A spin-6 Bose gas with collision energies 7, 1, 0, 2, 4, 0, 9: bounds for all particle numbers

N bosons of spin f = 6 share one spatial mode, so each has 13 states. With n_F the number of pairs of total spin F = 0, 2, 4, 6, 8, 10, 12,
H = 7 n₀ + n₂ + 2 n₆ + 4 n₈ + 9 n₁₂.
Bound the ground-state energy E_N for every N, and the energy per pair e = lim 2E_N/N².

Bounds are rounded outwards (lower ones down, upper ones up), and the certificate's constant and x_F terms down. Gaps and percentages come from the printed numbers, and pair fractions are rounded to sum to 1.

The energy per pair is linear in the fractions x_F of pairs with each F, and any condensate bounds it from above. In one Zeeman state the x_F are squared Clebsch–Gordan coefficients, and the energies are about 9 for |6⟩, 4.696 for |5⟩, 5.043 for |4⟩, 4.478 for |3⟩, 3.865 for |2⟩, 3.792 for |1⟩ and 4.218 for |0⟩. The lowest has x = (0, 21/143, 280/2431, 420/3553, 360/2717, 16170/96577, 2376/7429). Among all superpositions of two Zeeman states, the following have the two lowest interior minima. The state √p |4⟩ + √(1 − p) |−1⟩ has at most 5.04283 p² + 3.79172 (1 − p)² + 2.25566 p(1 − p), which is at most 2.7131 at p = 0.405. The state √p |3⟩ + √(1 − p) |−2⟩ has at most 4.47829 p² + 3.86509 (1 − p)² + 2.65176 p(1 − p), which is at most 2.7323 at p = 0.446. Varying all 13 amplitudes gives e ≤ 2.5146, with x ≈ (0.001, 0.076, 0.081, 0.221, 0.100, 0.344, 0.177).

For k = 1, …, 12, the rank-k multipole's square, N + 2 Σ R_k(F) n_F with the 6j symbol R_k(F) = 13{6 6 F; 6 6 k}, isn't negative. So G_k = Σ R_k(F) x_F ≥ −1/(N − 1), which tends to 0. Minimizing over the x_F under such conditions bounds e from below. Start from e ≥ 0 at x₄ = 1, and each time impose the violated one that gains most. Only the closest runners-up are named, and bounds come from the unrounded minima.
1. G₄ = (47124 x₀ + 17136 x₂ − 17297 x₄ − 12600 x₆ + 16542 x₈ − 1584 x₁₀ + 9801 x₁₂)/47124 is −0.367 there. Imposing G₄ ≥ 0 gives e ≥ 0.0846, at x₂ = 11/130 and x₁₀ = 119/130. In its place, G₁ (which was −0.76) would give no gain, G₆ (which was −0.27) would give no gain and G₇ (which was −0.065) would give no gain.
2. G₃ = (−308 x₀ − 184 x₂ + 19 x₄ + 140 x₆ + 58 x₈ − 132 x₁₀ + 121 x₁₂)/308 is −31/70 there. Imposing G₃ ≥ 0 gives e ≥ 1.5422, at x₂ ≈ 0.426, x₄ ≈ 0.016 and x₆ ≈ 0.558. In its place, G₂ (which was −0.26) would give 0.2141 and G₁₀ (which was −0.023) would give 0.1365.
3. G₁ = (−42 x₀ − 39 x₂ − 32 x₄ − 21 x₆ − 6 x₈ + 13 x₁₀ + 36 x₁₂)/42 is −0.687 there. Imposing G₁ ≥ 0 gives e ≥ 1.8870, at x₆ ≈ 0.283, x₈ ≈ 0.231, x₁₀ ≈ 0.442 and x₁₂ ≈ 0.044. In its place, G₈ (which was −0.38) would give 1.5484.
4. G₂ = (770 x₀ + 609 x₂ + 280 x₄ − 105 x₆ − 370 x₈ − 275 x₁₀ + 484 x₁₂)/770 is −0.280 there. Imposing G₂ ≥ 0 gives e ≥ 2.5046, at x₂ ≈ 0.1077, x₆ ≈ 0.3065, x₈ ≈ 0.0526, x₁₀ ≈ 0.3584 and x₁₂ ≈ 0.1748.
5. G₈ = (49742 x₀ − 23902 x₂ + 17461 x₄ − 16485 x₆ + 18657 x₈ + 6193 x₁₀ + 121 x₁₂)/49742 is −0.089 there. Imposing G₈ ≥ 0 gives e ≥ 2.5108, at x₂ ≈ 0.077, x₄ ≈ 0.081, x₆ ≈ 0.220, x₈ ≈ 0.101, x₁₀ ≈ 0.344 and x₁₂ ≈ 0.177.
All 12 now hold. As Σ x_F = 1,
7 x₀ + x₂ + 2 x₆ + 4 x₈ + 9 x₁₂ ≥ 2.51079 + 5.3501 G₄ + 5.2114 G₃ + 2.2412 G₁ + 2.2399 G₂ + 0.06979 G₈ + 4.28202 x₀,
so for every N, 2.51079 N(N − 1) − 15.11239 N ≤ 2E_N ≤ 2.5146 N(N − 1). This certificate is rounded. The unrounded one, which isn't printed, proves the stronger 2.5108.

Unrounded, the best condensate has, for k ≤ 8, G₁ ≈ 0, G₂ ≈ 0.00016, G₃ ≈ 0, G₄ ≈ 9.1×10⁻⁵, G₅ ≈ 0.10, G₆ ≈ 0.16, G₇ ≈ 0.11, G₈ ≈ 6.0×10⁻⁵. With its energy rounded up to 2.5146, the excess of 0.00381 over 2.51079 comes from the certificate's terms (multiplier times value in the unrounded state), led by 4.28202·0.000656 for x₀ (74%), 5.3501·9.14×10⁻⁵ for G₄ (13%) and 2.2399·0.000155 for G₂ (9%). The other 4% is rounding and smaller terms.

Any q of the bosons have at least the q-particle ground energy, so that energy per pair also bounds e. It can be taken for the plain H, or after subtracting the best multiples of the G_k.
q | levels | e ≥, plain | e ≥, with G_k | gap | time
2 | 7 | 0.0000 | 2.5108 | 0.34% | 2 ms
3 | 25 | 0.2236 | 2.5108 | 0.34% | 0.1 s
4 | 86 | 0.7190 | 2.5108 | 0.34% | 0.5 s
6 | 676 | 1.1937 | 2.5108 | 0.34% | 2 s
Gaps are shares of 331/91 − 2.5146, the gain over the mean pair energy. So 2.5108 ≤ e ≤ 2.5146, with the lower bound from the unrounded certificate. With the energy capped at that upper bound, the linear program proves that the optimal condensate has x₀ ≤ 0.001 and a spin per boson, √(42 G₁), of at most 0.27.

At finite N, the bounds on E_N are:
N | ≥ (same certificate) | ≥ (linear program at this N) | ≤ (diagonalization) | ≤ (condensate)
4 | −15.2 | 0.0 | 4.4 | 15.1
5 | −12.7 | 0.0 | 7.8 | 25.2
6 | −7.7 | 0.0 | 18.0 | 37.8
8 | 9.8 | 12.3 | 43.2 | 70.5
9 | 22.3 | 22.7 | 60.6 | 90.6